Stability against breakup of a negative biexciton with hole mass 1 and electron masses 10, 10 and 1.5 in a plane

Five point charges move in a continuous plane, with H = Σ pᵢ²/2mᵢ + Σᵢ<ⱼ qᵢqⱼ/rᵢⱼ and ħ = 1. Particles 1 to 5 have charges −1, −1, −1, +1, +1 and masses 10, 10, 1.5, 1, 1. E is the bottom of the spectrum, at zero total momentum, with identical particles symmetric in space. Labels such as 14 name groups of particles. Is there a bound state, and by how much?

All bounds are rounded outwards (lower ones down, upper ones up). Percentages come from the printed numbers and, except the first trial function's, are rounded down.

By the HVZ theorem the continuum starts at the lowest breakup into two fragments. A trial energy proves binding only against lower bounds on those. A fragment with no attraction counts as 0, and a pair with attraction −g/r and ν = 1/mᵢ + 1/mⱼ has −2g²/ν. Triples are bounded below by a verified local energy (Barta) or by their pairs, and quadruples by a splitting into triples. Upper bounds come from Gaussians or from their own breakups. Rounded outwards:
14, 15, 24, 25: g = 1, ν = 1.1, energy [−1.8182, −1.8181]
34, 35: g = 1, ν = 5/3, energy −1.2
124, 125: [−2.2270, −2.2099], at least 21% below its pair 14
134, 135, 234, 235: [−1.8662, −1.8562], at least 2.0% below its pair 14
145, 245: [−2.0426, −2.0295], at least 11% below its pair 14
345: [−1.3510, −1.3397], at least 11% below its pair 34
1234, 1235: [−2.5924, −2.2099]
1245: [−5.2336, −4.2298]
1345, 2345: [−4.1934, −3.3650]

The breakups, up to symmetry, are:
fragments | their charges | energy
1245 + 3 | 0, −1 | [−5.2336, −4.2298]
134 + 25 | −1, 0 | [−3.6844, −3.6743]
124 + 35 | −1, 0 | [−3.4270, −3.4099]
1345 + 2 | 0, −1 | [−4.1934, −3.3650]
1234 + 5 | −2, +1 | [−2.5924, −2.2099]
145 + 23 | +1, −2 | [−2.0426, −2.0295]
345 + 12 | +1, −2 | [−1.3510, −1.3397]
123 + 45 | −3, +2 | 0
The lowest is 1245 + 3.

A first trial function is exp(−Σ aᵢⱼrᵢⱼ²), with a₁₄ = a₁₅ = a₂₄ = a₂₅ = 0.56, a₃₄ = a₃₅ = 0.0038 and the rest zero. Its kinetic energy is Σaν ≈ (4 × 0.56 × 1.1 + 2 × 0.0038 × 5/3) ≈ 2.48. Each ⟨1/r⟩ is √(2π/Ω), where Ω is the pair's resistance in a network of conductances aᵢⱼ: Ω₁₂ = 1.786, Ω₁₃ = Ω₂₃ = 132.5, Ω₁₄ = Ω₁₅ = Ω₂₄ = Ω₂₅ = 1.338, Ω₃₄ = Ω₃₅ = 132.0, Ω₄₅ = 1.780. The potential energy is 1.876 + 2 × 0.2178 − 4 × 2.167 − 2 × 0.2182 + 1.879 ≈ −4.91. The total, about −2.43, is 54% short of −5.2336.

Sums of such Gaussians, symmetrized and with every aᵢⱼ locally optimized as a random search adds terms, under a growing cap on their widths, give in ball arithmetic the upper bounds U. Margins are relative, and rounded down.
Gaussians | U | margin below −5.2336 | below −4.2298 (no proof) | seconds
1 | −3.36 | −35.8% | −20.6% | 0.07
4 | −4.07 | −22.3% | −3.78% | 0.4
12 | −4.23 | −19.2% | 0.00472% | 1
35 | −4.3240 | −17.4% | 2.22% | 2.1
100 | −4.3436 | −17.1% | 2.69% | 5.6
300 | −4.3467 | −17.0% | 2.76% | 48

The best U is 0.12 below the fragments' own upper bound, but two upper bounds prove nothing. Binding stays unproved until 1245 + 3 can be shown to lie above −4.3467. A separate splitting of H into triples gives E ≥ −6.624, so the binding energy is at most 2.40.

In the last trial state (⟨1/r⟩ is rounded so as to raise the energy, and ⟨r⟩ is uncertified):
pairs | qᵢqⱼ | ⟨1/r⟩ | ⟨r⟩ | ⟨r⟩ of the pair alone
12 | +1 | 1.7395 | 0.740 | –
13, 23 | +1 | 0.92472 | 1.65 | –
14, 15, 24, 25 | −1 | 2.8669 | 0.690 | 0.550
34, 35 | −1 | 1.2537 | 1.59 | 0.833
45 | +1 | 1.6930 | 0.928 | –